An exciton in a square quantum well in a magnetic field

An electron and a hole with m_h/m_e = 4 lie between hard walls at z = 0 and 0.75. With p their relative momentum in the plane and r their distance, H = ½(p + A)² − 0.4∂²/∂z_e² − 0.1∂²/∂z_h² − 1/r, and A = 2.5(−y, x), in effective atomic units. In the continuum, enclose E, the lowest level with L_z = 0 that is even about the midplane, measured from (8/9)π² + 2.5.

Bounds are rounded outwards (lower ones down, upper ones up), with the costs Δ rounded down, and θ and the lowest K up. Percentages come from the printed bounds, and the one after “at most” is rounded up.

With ρ the distance in the plane, 1/r ≤ 1/ρ, and dropping the diamagnetic term gives the two-dimensional level n = 1/2, E ≥ −2 − 2.5, the last term being B(L_z − 1)/2.

Subband n is sin(nπz/0.75). The next six pairs of electron and hole subbands of even parity, (1, 3), (2, 2), (1, 5), (2, 4), (3, 1) and (3, 3), cost 8/5, 3, 24/5, 27/5, 32/5 and 8 times (8/9)π² more than the lowest, or at least Δ = 14, 26.3, 42.1, 47.3, 56.1 and 70.1. Hydrogen's ground state and the diamagnetic inequality give ⟨1/r⟩ ≤ √(2⟨K⟩) for the whole kinetic energy K. The ratio of that bound to K's excess over the threshold falls as K grows. So in the higher subbands it is greatest at their lowest K, about 25.4, where it's √50.8/14 ≤ θ = 0.51. So 0.49Δ is left after the attraction. Let V(ρ) be the elements of 1/r from the lowest subband, with V₁ the diagonal one. Keeping that subband alone, the planar well of depth V₁ bounds E from above. Completing a square with each higher subband's remaining cost gives the deeper well W = V₁ + ΣV²/(0.49Δ), which bounds it from below. The table shows three of the V. Its W sums five, unrounded, and charges the rest of the variance to the sixth Δ.
ρ | 1/ρ | V₁ | V to (1, 3) | V to (2, 2) | V to (1, 5) | variance of 1/r | W | 0.86/ρ − 0.21 + 3.125ρ²
0.03 | 33.3 | 10.7 | −2.2 | 4.3 | −0.046 | 73 | 14.3 | 28.5
0.04 | 25.0 | 9.57 | −1.9 | 3.6 | −0.045 | 44 | 11.9 | 21.3
0.07 | 14.3 | 7.46 | −1.2 | 2.3 | −0.043 | 14 | 8.32 | 12.1
0.1 | 10.0 | 6.19 | −0.87 | 1.6 | −0.039 | 5.9 | 6.58 | 8.42
0.2 | 5.00 | 3.97 | −0.35 | 0.64 | −0.027 | 0.75 | 4.03 | 4.22
0.3 | 3.33 | 2.92 | −0.17 | 0.31 | −0.018 | 0.16 | 2.93 | 2.94
0.5 | 2.00 | 1.88 | −0.057 | 0.10 | −0.0078 | 0.017 | 1.88 | 2.29
0.8 | 1.25 | 1.22 | −0.017 | 0.030 | −0.0028 | 0.0015 | 1.22 | 2.87
1 | 1.00 | 0.983 | −0.0095 | 0.016 | −0.0016 | 4.5e-4 | 0.983 | 3.78
The last column is proved to exceed W, so E ≥ −2.5 + 0.21 − 0.86²/(2·0.5²) ≥ −3.77. The mean squared separation along z is 0.5625·(1/6 − 1/π²) ≈ 0.0368, so far out V₁ ≈ 1/ρ − 0.0184/ρ³.

Fine staircases put V₁'s level between −2.462 and −2.451, so E ≤ −2.451. All the V² add up to the variance of 1/r in the lowest subband, so W's sum can stop after a few terms, with the remainder charged to the next Δ:
terms | next Δ | lower | gap/binding | seconds
0 | 14 | −2.814 | 15% | 0.5
1 | 26.3 | −2.649 | 8.1% | 0.5
2 | 42.1 | −2.603 | 6.2% | 0.5
3 | 47.3 | −2.595 | 5.9% | 0.5
5 | 70.1 | −2.576 | 5.1% | 0.5
So one subband misses at most 5.1% of the binding energy, which is taken at the upper bound. The staircases' own error is 8.8% of the last gap.

The one-subband state has ⟨ρ⟩ ≈ 0.456 and ⟨V₁⟩ ≈ 2.69, and ⟨V²⟩/Δ is 0.16/14 ≈ 0.011 for (1, 3), 0.56/26.3 ≈ 0.021 for (2, 2), 3.4e-4/42.1 ≈ 8.1e-6 for (1, 5), 0.058/47.3 ≈ 0.0012 for (2, 4) and 0.16/56.1 ≈ 0.0029 for (3, 1) (uncertified).

Scaling the width, with each E measured from its own subband:
width | θ | lower | upper | gap/binding
0.225 | 0.15 | −3.1258 | −3.1126 | 0.42%
0.45 | 0.3 | −2.8071 | −2.7663 | 1.5%
0.6 | 0.4 | −2.6667 | −2.5946 | 2.8%
0.75 | 0.51 | −2.576 | −2.451 | 5.1%
0.9 | 0.63 | −2.549 | −2.329 | 9.4%